Diffusion coefficient of an exclusion process with neighbour-dependent hopping

Each site of an infinite chain is empty (0) or holds a particle (1). Strings of adjacent sites change at these rates:
0100 ⇌ 0010: 10 both ways
0101 ⇌ 0011: 2 both ways
1100 ⇌ 1010: 10 both ways
1101 ⇌ 1011: 1 both ways
In equilibrium the sites are independent, and 0, 1 have probabilities 3/4, 1/4. Particles are conserved, so there is no gap: if nothing else is conserved, hydrodynamics predicts that a wave of small wave number k relaxes at the rate Dk². Bound the Green–Kubo coefficient D.

Bounds are rounded outwards (lower ones down, upper ones up). Percentages come from the printed bounds, and the one after “at least” is rounded down.

The density is 1/4, and the particle number's variance per site is χ = 3/16. By the Varadhan–Spohn formula, Dχ is the infimum of ΣPc(d + δG)². The sum is over the forward moves, of probability P, rate c and particle displacement d, and δG is the change in any weighted count G of local patterns. G = 0 gives Dχ ≤ (27/256)(10) + (9/256)(2) + (9/256)(10) + (3/256) = 381/256, so D ≤ 127/16.

Upper bounds. Let N count a pattern, with * for any site. Scaling one count optimally removes b²/A, where b = ΣPc·d·δG and A = ΣPc·δG². For G = N(11), the flux Pc splits by (d, δG) as (1, −1): 45/128, (1, 0): 273/256, (1, 1): 9/128. The best distinct gains from a pattern of up to 4 sites that contains no 0, alone or less its mirror image:
G | b | A | D ≤
N(11) | −9/32 | 27/64 | 6.938
N(1*1) | 9/32 | 2007/2048 | 7.508
N(111) | −9/128 | 225/2048 | 7.698
N(11*1) | 27/4096 | 1305/8192 | 7.937
N(1111) | −9/512 | 909/32768 | 7.879
N(1*11) − N(11*1) | −27/2048 | 0.3485 | 7.935
Together, N(11) and N(1*11) − N(11*1) have A = [[13824,3456], [3456,11421]]/32768 and b = (−9/32, −27/2048). The weights −A⁻¹b = (278/391, −0.177) remove b·A⁻¹b, and give D ≤ 6.884.

Lower bounds. Take other reversible rates a, of either sign, on the same moves, such that forward minus backward rates in a window equal h(window less its last site) − h(window less its first). Then ΣPa·δG = 0 for every G, and Cauchy–Schwarz gives Dχ ≥ (ΣPad)²/Σ(Pa²/c).
With each rule padded to 4 sites, take a = 2 for 0100→0010, 1 for 0101→0011, 1 for 1100→1010, and otherwise 0. Then h = 2[*1*] − [*11] + [1*1] − [11*], where brackets test a pattern. So Dχ ≥ (9/32)²/(81/1280), and D ≥ 20/3.
With each rule padded to 6 sites, take a = 10 for 001000→000100, 9 for 001001→000101, 9 for 101000→100100, 8 for 101001→100101, 4 for 001010→000110, 5 for 001011→000111, 3 for 101010→100110, 4 for 101011→100111, 4 for 011000→010100, 3 for 011001→010101, 5 for 111000→110100, 4 for 111001→110101, 1 for 011011→010111, 1 for 111010→110110, 2 for 111011→110111, and otherwise 0. Then h = 10[**1**] − [**1*1] − 6[**11*] + 2[**111] + [*1**1] + 5[*1*1*] − 2[*1*11] − 6[*11**] + 2[*111*] + [1**1*] − [1*1**] − 2[11*1*] + 2[111**]. So Dχ ≥ (165/128)²/(26799/20480), and D ≥ 6.772.

Optimizing over all patterns, or all such rates, within a window:
sites | independent choices of a | D ≥ | D ≤ | seconds
2 | – | – | 6.938 | <0.01
3 | – | – | 6.938 | <0.01
4 | 2 | 6.666 | 6.878 | <0.01
5 | – | – | 6.869 | 0.01
6 | 4 | 6.774 | 6.8641 | 0.05
7 | – | – | 6.8629 | 0.2
8 | 10 | 6.847 | 6.8624 | 0.9
10 | 32 | 6.8571 | – | 1

So 6.8571 ≤ D ≤ 6.8624, a width of 0.077% of the upper bound. The uncorrelated estimate G = 0 is too high by at least 15%. With the same rates at other densities (a on 8 sites, G on 7):
density | bound from G = 0 | D ≥ | D ≤
1/28 | 9.714 | 9.526 | 9.527
1/10 | 9.190 | 8.688 | 8.692
1/2 | 5.750 | 4.285 | 4.300
3/4 | 3.438 | 2.378 | 2.381